Contact forces on a line: energy bounds for AAB, AAAB, AAAAB and AAAAAB with masses 1 : 2

Particles on a continuous line, at zero total momentum, have H = Σpᵢ²/2mᵢ − Σgᵢⱼ δ(xᵢ − xⱼ), with ħ = 1, masses m_A = 1 and m_B = 2, and couplings g_AA = 1 and g_AB = 3. Like particles are bosons. Bound the bottom E of the spectrum of AAB, AAAB, AAAAB and AAAAAB, and test its stability.

Bounds given as decimals are rounded outwards (lower ones down, upper ones up), and decimal values of ε down. Percentages come from the printed numbers.

Pairs. If the kinetic energy is shared out as Σaᵢⱼpᵢⱼ², with pᵢⱼ conjugate to xᵢ − xⱼ, each attractive pair contributes at least −g²/4a. With μ the reduced mass, the naive a = 1/[2μ(N − 1)], for N particles, drops the pairs' overall motion, and Hall and Post's a = (mᵢ + mⱼ)/(2μΣm) does not. Their optimized version also mixes spectators' momenta into each pᵢⱼ (particles are numbered alphabetically). Percentages are gaps to the best upper bound, relative to its size.
For AAB, the attractive pairs AA and AB get a = (1/2, 3/8) and E ≥ −1/2 + 2 × (−6) = −25/2 (69%), or a = (1/2, 9/16) and E ≥ −1/2 + 2 × (−4) = −17/2 (15%). With p₁₂ = (p₁ − p₂)/2 and p₁₃ = (p₁ − p₃)/2 − (1/4)p₂, the shares can be a = (0.2800, 0.6400), rounded down, and E ≥ −7.925 (7.4%).
For AAAB, the attractive pairs AA and AB get a = (1/3, 1/4) and E ≥ 3 × (−3/4) + 3 × (−9) = −117/4 (119%), or a = (2/5, 9/20) and E ≥ 3 × (−5/8) + 3 × (−5) = −135/8 (26%). With p₁₂ = (p₁ − p₂)/2 and p₁₄ = (p₁ − p₄)/2 − (1/4)(p₂ + p₃), the shares can be a = (0.2500, 0.5555), rounded down, and E ≥ −15.16 (13%).
For AAAAB, the attractive pairs AA and AB get a = (1/4, 3/16) and E ≥ 6 × (−1) + 4 × (−12) = −54 (154%), or a = (1/3, 3/8) and E ≥ 6 × (−3/4) + 4 × (−6) = −57/2 (34%). With p₁₂ = (p₁ − p₂)/2 and p₁₅ = (p₁ − p₅)/2 − (13/50)(p₂ + p₃ + p₄), the shares can be a = (0.2071, 0.5070), rounded down, and E ≥ −25.00 (18%).
For AAAAAB, the attractive pairs AA and AB get a = (1/5, 3/20) and E ≥ 10 × (−5/4) + 5 × (−15) = −175/2 (180%), or a = (2/7, 9/28) and E ≥ 10 × (−7/8) + 5 × (−7) = −175/4 (40%). With p₁₂ = (p₁ − p₂)/2 and p₁₆ = (p₁ − p₆)/2 − (11/42)(p₂ + p₃ + p₄ + p₅), the shares can be a = (0.18679, 0.45910), rounded down, and E ≥ −37.89 (21%).

Orderings. Cut space into the orderings of the particles, and split each contact's g into shares y and y′ for the two orderings that meet there. In one ordering, give the particles numbers u that step up by y from left to right. Completing the squares |∂ᵢΨ + 2mᵢuᵢΨ|², with Σmu shifted to 0, absorbs those shares and leaves the energy ε = −2[Σmu² − (Σmu)²/Σm], so E ≥ min ε. One choice is y = g/2. Another is Barta's, 2mᵢuᵢ = −∂ᵢ ln ψ for ψ = exp(−Σκᵢⱼ|xᵢ − xⱼ|) with κ = μg, and then ε is ψ's local energy. Mirror images are counted together.
For AAB, κ = 1/2 (AA) and 2 (AB).
ordering | ε for y = g/2 | 2mu from ψ | its ε
AAB | −51/8 | −5/2, −3/2, 4 | −33/4
ABA | −9 | −5/2, 0, 5/2 | −25/4
Halving is limited by ABA, where u = (0, 3/2, 3) and E ≥ −2[27/2 − 6²/4] = −9 (22%). Barta's choice is limited by AAB, and gives E ≥ −33/4 (12%).
For AAAB, κ = 1/2 (AA) and 2 (AB).
ordering | ε for y = g/2 | 2mu from ψ | its ε
AAAB | −53/5 | −3, −2, −1, 6 | −16
AABA | −77/5 | −3, −2, 2, 3 | −12
Halving is limited by AABA, where u = (0, 1/2, 2, 7/2) and E ≥ −2[41/2 − 8²/5] = −77/5 (15%). Barta's choice is limited by AAAB, and gives E ≥ −16 (20%).
For AAAAB, κ = 1/2 (AA) and 2 (AB).
ordering | ε for y = g/2 | 2mu from ψ | its ε
AAAAB | −16 | −7/2, −5/2, −3/2, −1/2, 8 | −53/2
AAABA | −91/4 | −7/2, −5/2, −3/2, 4, 7/2 | −41/2
AABAA | −25 | −7/2, −5/2, 0, 5/2, 7/2 | −37/2
Halving is limited by AABAA, where u = (0, 1/2, 2, 7/2, 4) and E ≥ −2[73/2 − 12²/6] = −25 (18%). Barta's choice is limited by AAAAB, and gives E ≥ −53/2 (25%).
For AAAAAB, κ = 1/2 (AA) and 2 (AB).
ordering | ε for y = g/2 | 2mu from ψ | its ε
AAAAAB | −160/7 | −4, −3, −2, −1, 0, 10 | −40
AAAABA | −220/7 | −4, −3, −2, −1, 6, 4 | −32
AAABAA | −250/7 | −4, −3, −2, 2, 3, 4 | −28
Halving is limited by AAABAA, where u = (0, 1/2, 1, 5/2, 4, 9/2) and E ≥ −2[50 − 15²/7] = −250/7 (14%). Barta's choice is limited by AAAAAB, and gives E ≥ −40 (28%).

Best shares. Maximizing min ε, with y + y′ ≥ g at each contact, is a convex problem, whose solution is rounded here. The last column compares its multipliers with the orderings' probabilities in the best one-term trial state, each rounded so that they add up to 1. For AAB:
ordering | y | ε | probability
AAB | 0.5, 1.64 | −7.395 | 0.590 / 0.571
ABA | 1.36, 1.36 | −7.399 | 0.410 / 0.429
So E ≥ −7.399, and with six decimals in y, E ≥ −7.396 (0.24%, 0.05 s).
For AAAB:
ordering | y | ε | probability
AAAB | 0.5, 0.5, 1.776 | −13.44 | 0.381 / 0.352
AABA | 0.5, 1.5, 1.224 | −13.43 | 0.619 / 0.648
So E ≥ −13.44, and with six decimals in y, E ≥ −13.428 (0.38%, 0.01 s).
For AAAAB:
ordering | y | ε | probability
AAAAB | 0.5, 0.5, 0.5, 1.908 | −21.340 | 0.261 / 0.230
AAABA | 0.5, 0.5, 1.636, 1.092 | −21.340 | 0.467 / 0.479
AABAA | 0.5, 1.364, 1.364, 0.5 | −21.340 | 0.272 / 0.291
So E ≥ −21.340 (0.41%, 0.02 s).
For AAAAAB:
ordering | y | ε | probability
AAAAAB | 0.5, 0.5, 0.5, 0.5, 2.04 | −31.41 | 0.187 / 0.163
AAAABA | 0.5, 0.5, 0.5, 1.77, 0.96 | −31.39 | 0.358 / 0.357
AAABAA | 0.5, 0.5, 1.5, 1.23, 0.5 | −31.38 | 0.455 / 0.480
So E ≥ −31.41, and with six decimals in y, E ≥ −31.39 (0.48%, 0.02 s).

Upper bounds. The state exp(−Σ c × gap between neighbours) is continuous if each rate c depends only on the two groups that the gap separates, and an ordering then has weight Π1/c, as does its mirror image.
For AAB, ψ has c = 5/2 (A|AB) and 4 (B|AA), and the weighted mean of its ε gives E ≤ −265/36. Rates (2.6, 3.9) give −7.372, and a sum of six such terms gives −7.378 (0.2 s).
For AAAB, ψ has c = 3 (A|AAB), 6 (B|AAA) and 5 (AA|AB), and the weighted mean of its ε gives E ≤ −40/3. Rates (3.1, 5.7, 5) give −13.370, and a sum of six such terms gives −13.377 (1.2 s).
For AAAAB, ψ has c = 7/2 (A|AAAB), 8 (B|AAAA), 6 (AA|AAB) and 15/2 (AB|AAA), and the weighted mean of its ε gives E ≤ −127/6. Rates (3.6, 7.5, 6.1, 7.4) give −21.238, and a sum of six such terms gives −21.252 (0.9 s).
For AAAAAB, ψ has c = 4 (A|AAAAB), 10 (B|AAAAA), 7 (AA|AAAB), 10 (AB|AAAA) and 9 (AAA|AAB), and the weighted mean of its ε gives E ≤ −280/9. Rates (4.2, 9.2, 7.2, 9.7, 9.1) give −31.22, and a sum of six such terms gives −31.24 (1.7 s).

Result. The same method bounds the fragments, whose energies are the break-up thresholds. For AAB, −7.396 ≤ E ≤ −7.378. The thresholds obey E(AB) ≥ −3 and E(AA) ≥ −1/4, so AAB is stable by at least 4.3. For AAAB, −13.428 ≤ E ≤ −13.377. The thresholds obey E(AAB) ≥ −7.396, E(AB) + E(AA) ≥ −3.250 and E(AAA) ≥ −1.000, so AAAB is stable by at least 5.9. For AAAAB, −21.340 ≤ E ≤ −21.252. The thresholds obey E(AAAB) ≥ −13.428, E(AAB) + E(AA) ≥ −7.646, E(AAA) + E(AB) ≥ −4.000 and E(AAAA) ≥ −2.500, so AAAAB is stable by at least 7.8. For AAAAAB, −31.39 ≤ E ≤ −31.24. The thresholds obey E(AAAAB) ≥ −21.34, E(AAAB) + E(AA) ≥ −13.68, E(AAB) + E(AAA) ≥ −8.40 and E(AAAA) + E(AB) ≥ −5.50, and the rest are no lower than the last, so AAAAAB is stable by at least 9.9.